Closing the window from above

Example 1: BeSe at 2.15 Å (triplet), in 6-31G*

BeSe, with its nuclei 2.15 Å apart along z. We keep 8 electrons in 31 localized ROHF/6-31G* orbitals of the triplet, and freeze 30 core electrons. Filled in Hartree–Fock: 1 = σ(Be–Se), 2 = sp(Se), 3 = px(Se). Half filled: 4 = sp(Be), 5 = py(Se). Empty: 6 = px(Be), 7 = py(Be), 8 = σ*(Be–Se). Outer (empty, and beyond the valence shells): 9–17 = s, px, py, pz, dxy, dyz, dz², dxz, dx²−y² on Be; 18–31 = s, px, py, pz, dxy, dyz, dz², dxz, dx²−y², dxy′, dyz′, dz²′, dxz′, dx²−y²′ on Se.

H is the Hamiltonian in these orbitals, defined by its integrals rounded to doubles, and E₀ is its lowest triplet energy, in this finite basis and not the continuum. Energies are in millihartree, measured from the Hartree–Fock energy, rounded to −2414.15610 hartree. Hartree–Fock means the solution that our iterations reach, which need not be the lowest. Bounds are proved, rounding errors included, and other numbers are only computed. The bounds are rounded outwards, and the windows between them come from the printed numbers. A solve can stop short of its optimum, usually by under 0.1 millihartree, so two solves of the same program can differ slightly.

The energy of any triplet is an upper bound on E₀. There are C(31,5)·C(31,3) ≈ 760 million determinants with S_z = 1, so we use selected configuration interaction. It repeatedly adds the configurations with the largest second-order energy per determinant, and diagonalizes again. A configuration holds every determinant with given orbital occupations, so the spin can be made exact. We then round the coefficients to integers that keep it exact, and sum the density matrices in integer arithmetic.

To gauge the correlation, we look at some of the strongest pair excitations, which move both electrons of a filled orbital i to an empty one a. Each couples to Hartree–Fock by K = (ia|ia) and lies Δ above it, so mixing in that one alone changes the energy by Δ/2 − √(Δ²/4 + K²).
Pair excitations: σ(Be–Se) → σ*(Be–Se) has K = 69 and Δ = 1249, which give −3.8; px(Se) → outer dxy(Se) has K = 64 and Δ = 1942, which give −2.1; px(Se) → outer dx²−y²(Se) has K = 64 and Δ = 1942, which give −2.1.

How fast the energy converges depends on the orbitals, so we try several kinds at equal size, drop the worst as we go, and grow the rest. Canonical orbitals diagonalize the Fock matrix, and MP2 natural orbitals diagonalize MP2's density matrix, in both cases without mixing orbitals of different Hartree–Fock occupation. The plain natural orbitals diagonalize the whole one-electron density matrix from a rough solve of the lower-bound program in the row “T2′ in full” below. We first grow two or more small pilot states, from starting points that the rough solve suggests. In each kind of orbitals we then start from the configurations nearest the occupations of the most promising pilot. If those configurations hold more than one low state, we try up to five and keep the best. The correction is that of second-order perturbation theory, and is no bound. Where a second-order correction has too many terms to sum, we estimate it from a random sample of them.

With about 4,000 determinants:
orbitals | weight of the leading configuration | E₀ ≤ | correction | their sum
canonical | 0.92 | −119.49 | −9.39 | −128.88
MP2 natural | 0.92 | −121.97 | −7.37 | −129.34
natural | 0.92 | −122.04 | −8.25 | −130.29
localized | 0.92 | −118.69 | −9.64 | −128.33

With about 10,000 determinants:
orbitals | weight of the leading configuration | E₀ ≤ | correction | their sum
canonical | 0.92 | −122.87 | −6.67 | −129.54
MP2 natural | 0.91 | −125.06 | −4.98 | −130.04
natural | 0.92 | −125.23 | −4.96 | −130.19
localized | 0.92 | −123.18 | −5.69 | −128.87
We drop the canonical orbitals.

With about 50,000 determinants:
orbitals | weight of the leading configuration | E₀ ≤ | correction | their sum
MP2 natural | 0.90 | −128.58 | −1.62 | −130.20
natural | 0.91 | −128.58 | −1.62 | −130.20
localized | 0.91 | −126.88 | −2.65 | −129.53
We drop the localized orbitals.

With about 300,000 determinants:
orbitals | weight of the leading configuration | E₀ ≤ | correction | their sum
MP2 natural | 0.90 | −129.94 | −0.27 | −130.21
natural | 0.91 | −129.96 | −0.28 | −130.24

With about 2 million determinants:
orbitals | weight of the leading configuration | E₀ ≤ | correction | their sum
MP2 natural | 0.90 | −130.22 | −0.03 | −130.25
natural | 0.91 | −130.22 | −0.03 | −130.25

The best is −130.22, in natural orbitals. Extrapolating their last two energies linearly to zero correction suggests E₀ ≈ −130.22 − 0.03·0.26/0.25 = −130.25.

To see which configurations matter, we also grow a small state in the localized orbitals. It starts in the same way, but from the occupations of the best state in the last table. With about 25,000 determinants it gives E₀ ≤ −125.38, and second-order perturbation theory would lower its energy by 3.7. Here are some of its leading configurations, listing at most twelve double excitations, where ² marks two electrons.
configuration | weight
Hartree–Fock | 0.91
px(Se) → px(Be) | 0.0033
σ(Be–Se), px(Se) → px(Be), σ*(Be–Se) | 0.0029
σ(Be–Se)² → σ*(Be–Se)² | 0.0024
σ(Be–Se), sp(Be) → py(Be)² | 0.0021
σ(Be–Se) → σ*(Be–Se) | 0.0020
sp(Se) → outer dx²−y²(Se) | 0.0019
sp(Se), px(Se) → py(Se), outer dxy(Se) | 0.0019
σ(Be–Se), sp(Be) → px(Be)² | 0.0018
px(Se), py(Se) → outer dxy(Se), outer dx²−y²(Se) | 0.0013
px(Se)² → px(Be)² | 0.0013
σ(Be–Se) → sp(Be) | 0.0012
σ(Be–Se), py(Se) → py(Be), σ*(Be–Se) | 0.0011
σ(Be–Se), sp(Be) → py(Se), py(Be) | 0.0011
px(Se)² → outer px(Se)² | 0.0011
px(Se)² → outer dxy(Se)² | 0.0010
By the number of electrons moved from their Hartree–Fock orbitals:
electrons moved | determinants | weight
0 | 1 | 0.9112
1 | 128 | 0.0134
2 | 6,100 | 0.0731
3 | 10,000 | 0.0016
4 | 8,400 | 7.0×10⁻⁴
5 | 3 | 5.1×10⁻⁷

Only a lower bound can prove how near we are to E₀.

A lower bound L comes from a semidefinite program that writes H − L as a sum of squares, plus terms that vanish at this electron number and spin. The P, Q and G conditions supply the squares O†O in which O is a sum of terms a_p a_q (P), of terms a†_p a†_q (Q), or of terms a†_p a_q and a constant (G). The T2′ condition supplies (C + u)†(C + u) + (C + v)(C + v)†, whose three-body parts cancel. Here C is a sum of cubic terms a†_p a_q a_r, and u and v are sums of single annihilators. The T1 condition supplies C†C + CC† with C a sum of terms a_p a_q a_r. We take the state with S_z = S, and call cubic terms doublet or quartet as they change S_z by ½ or 3/2. The quartet part of T2′ has no u or v, so it is plain T2. The dual program minimizes the energy over one- and two-electron density matrices that give the vanishing terms a zero mean and no allowed square a negative one. No real state need have these relaxed density matrices. A square's mean is a quadratic form in its coefficients, so each condition says that this form's matrix has no negative eigenvalue. To write it, we normal-order the terms with respect to Hartree–Fock, and count distinct products of spin-orbital operators as orthonormal.

In the tables of lower bounds, each row adds its own conditions to P, Q and G. T2′ there means its doublet part. Before the bound comes the lowest eigenvalue of the added matrix at the relaxed density matrices of P, Q and G (in the last row, of T1 and the T2 quartet at those of T2′), in thousandths. A negative eigenvalue is a violation, and any above −0.05 is shown as 0.
conditions | T2′ triples | lowest eigenvalue | E₀ ≥ | window
P, Q and G alone | 0 | – | −174.03 | 43.81
T1 | – | −12.9 | −169.55 | 39.33
T2 quartet | – | −11.1 | −163.07 | 32.85
T2′ in full | 29791 | −38.3 | −132.41 | 2.19
T2′, T1 and the T2 quartet | – | 0 | −132.41 | 2.19
So −132.41 ≤ E₀ ≤ −130.22. If the extrapolation is right, 0.03 of that window is the trial state's error and 2.16 the lower bound's.

Example 2: NO at 1.35 Å (doublet), in cc-pVDZ

The definitions and methods carry over from above, with every symbol now referring to this example.

NO, with its nuclei 1.35 Å apart along z. We keep 11 electrons in 26 localized ROHF/cc-pVDZ orbitals of the doublet, and freeze 4 core electrons. Filled in Hartree–Fock: 1 = s(N), 2 = σ(N–O), 3 = πx(N–O), 4 = πy(N–O), 5 = s(O). Half filled: 6 = πx*(N–O). Empty: 7 = πy*(N–O), 8 = σ*(N–O). Outer (empty, and beyond the valence shells): 9–17 = s, px, py, pz, dxy, dyz, dz², dxz, dx²−y² on N; 18–26 = s, px, py, pz, dxy, dyz, dz², dxz, dx²−y² on O.

H is the Hamiltonian in these orbitals, defined by its integrals rounded to doubles, and E₀ is its lowest doublet energy, in this finite basis and not the continuum. Energies are in millihartree, measured from the Hartree–Fock energy, rounded to −129.17274 hartree.

The energy of any doublet is an upper bound on E₀. There are C(26,6)·C(26,5) ≈ 1.5×10¹⁰ determinants with S_z = 0.5, so we use selected configuration interaction.

Pair excitations: πy(N–O) → πy*(N–O) has K = 182 and Δ = 619, which give −49.5; σ(N–O) → σ*(N–O) has K = 208 and Δ = 2061, which give −20.8; s(N) → πy*(N–O) has K = 89 and Δ = 1165, which give −6.8; πx(N–O) → outer px(O) has K = 126 and Δ = 2769, which give −5.7; πy(N–O) → outer py(O) has K = 90 and Δ = 2791, which give −2.9; s(N) → outer s(N) has K = 85 and Δ = 3285, which give −2.2; s(O) → outer s(O) has K = 100 and Δ = 4991, which give −2.0.

With about 3,000 determinants:
orbitals | weight of the leading configuration | E₀ ≤ | correction | their sum
canonical | 0.80 | −321.78 | −62.92 | −384.70
MP2 natural | 0.78 | −327.44 | −58.71 | −386.15
natural | 0.87 | −341.33 | −48.17 | −389.50
localized | 0.79 | −337.85 | −49.95 | −387.80

With about 10,000 determinants:
orbitals | weight of the leading configuration | E₀ ≤ | correction | their sum
canonical | 0.76 | −353.35 | −35.16 | −388.51
MP2 natural | 0.73 | −356.42 | −30.90 | −387.32
natural | 0.86 | −365.00 | −24.28 | −389.28
localized | 0.74 | −363.39 | −25.42 | −388.81
We drop the canonical orbitals.

With about 50,000 determinants:
orbitals | weight of the leading configuration | E₀ ≤ | correction | their sum
MP2 natural | 0.70 | −375.21 | −13.45 | −388.66
natural | 0.84 | −377.43 | −12.53 | −389.96
localized | 0.72 | −377.48 | −12.07 | −389.55
We drop the MP2 natural orbitals.

With about 200,000 determinants:
orbitals | weight of the leading configuration | E₀ ≤ | correction | their sum
natural | 0.84 | −383.36 | −6.22 | −389.58
localized | 0.72 | −383.86 | −5.32 | −389.18

With about 600,000 determinants:
orbitals | weight of the leading configuration | E₀ ≤ | correction | their sum
natural | 0.83 | −386.52 | −2.85 | −389.37
localized | 0.71 | −386.88 | −2.44 | −389.32

With about 2 million determinants:
orbitals | weight of the leading configuration | E₀ ≤ | correction | their sum
natural | 0.83 | −388.31 | −0.94 | −389.25
localized | 0.71 | −388.45 | −0.71 | −389.16

The best is −388.45, in localized orbitals. Extrapolating their last two energies linearly to zero correction suggests E₀ ≈ −388.45 − 0.71·1.57/1.73 = −389.09.

To see which configurations matter, we also grow a small state in the localized orbitals. With about 25,000 determinants it gives E₀ ≤ −374.27, and second-order perturbation theory would lower its energy by 14.0. Here are some of its leading configurations, listing at most twelve double excitations, where ² marks two electrons.
configuration | weight
Hartree–Fock | 0.82
πy(N–O)² → πy*(N–O)² | 0.035
πx(N–O) → πx*(N–O) | 0.018
πx(N–O), πy(N–O) → πx*(N–O), πy*(N–O) | 0.016
σ(N–O), πy(N–O) → πy*(N–O), σ*(N–O) | 0.012
πy(N–O) → πy*(N–O) | 0.0070
σ(N–O), πx(N–O) → πx*(N–O), σ*(N–O) | 0.0057
σ(N–O)² → σ*(N–O)² | 0.0050
s(N)² → πy*(N–O)² | 0.0034
s(N), πy(N–O) → πy*(N–O), σ*(N–O) | 0.0016
πx(N–O) → outer px(N) | 0.0012
πy(N–O) → outer py(O) | 0.0012
s(N) → σ*(N–O) | 0.0012
πx(N–O), πy(N–O) → outer px(O), outer py(O) | 0.0011
πy(N–O), s(O) → πy*(N–O), σ*(N–O) | 0.0011
πx(N–O)² → outer px(O)² | 0.0011
s(N), πx(N–O) → πx*(N–O), σ*(N–O) | 0.0010
πx(N–O), s(O) → outer s(O), outer px(O) | 0.0010
s(N) → outer dx²−y²(N) | 9.2×10⁻⁴
By the number of electrons moved from their Hartree–Fock orbitals:
electrons moved | determinants | weight
0 | 1 | 0.8242
1 | 133 | 0.0337
2 | 5,500 | 0.1314
3 | 8,800 | 0.0049
4 | 10,000 | 0.0056
5 | 352 | 1.8×10⁻⁴
6 | 97 | 2.6×10⁻⁵

Only a lower bound can prove how near we are to E₀.

In the tables of lower bounds, each row adds its own conditions to P, Q and G. Before the bound comes the lowest eigenvalue of the added matrix at the relaxed density matrices of P, Q and G, in thousandths.
conditions | T2′ triples | lowest eigenvalue | E₀ ≥ | window
P, Q and G alone | 0 | – | −497.77 | 109.32
T2 quartet | – | −24.9 | −474.26 | 85.81
T2′ in full | 17576 | −44.4 | −395.88 | 7.43
So −395.88 ≤ E₀ ≤ −388.45. If the extrapolation is right, 0.64 of that window is the trial state's error and 6.79 the lower bound's.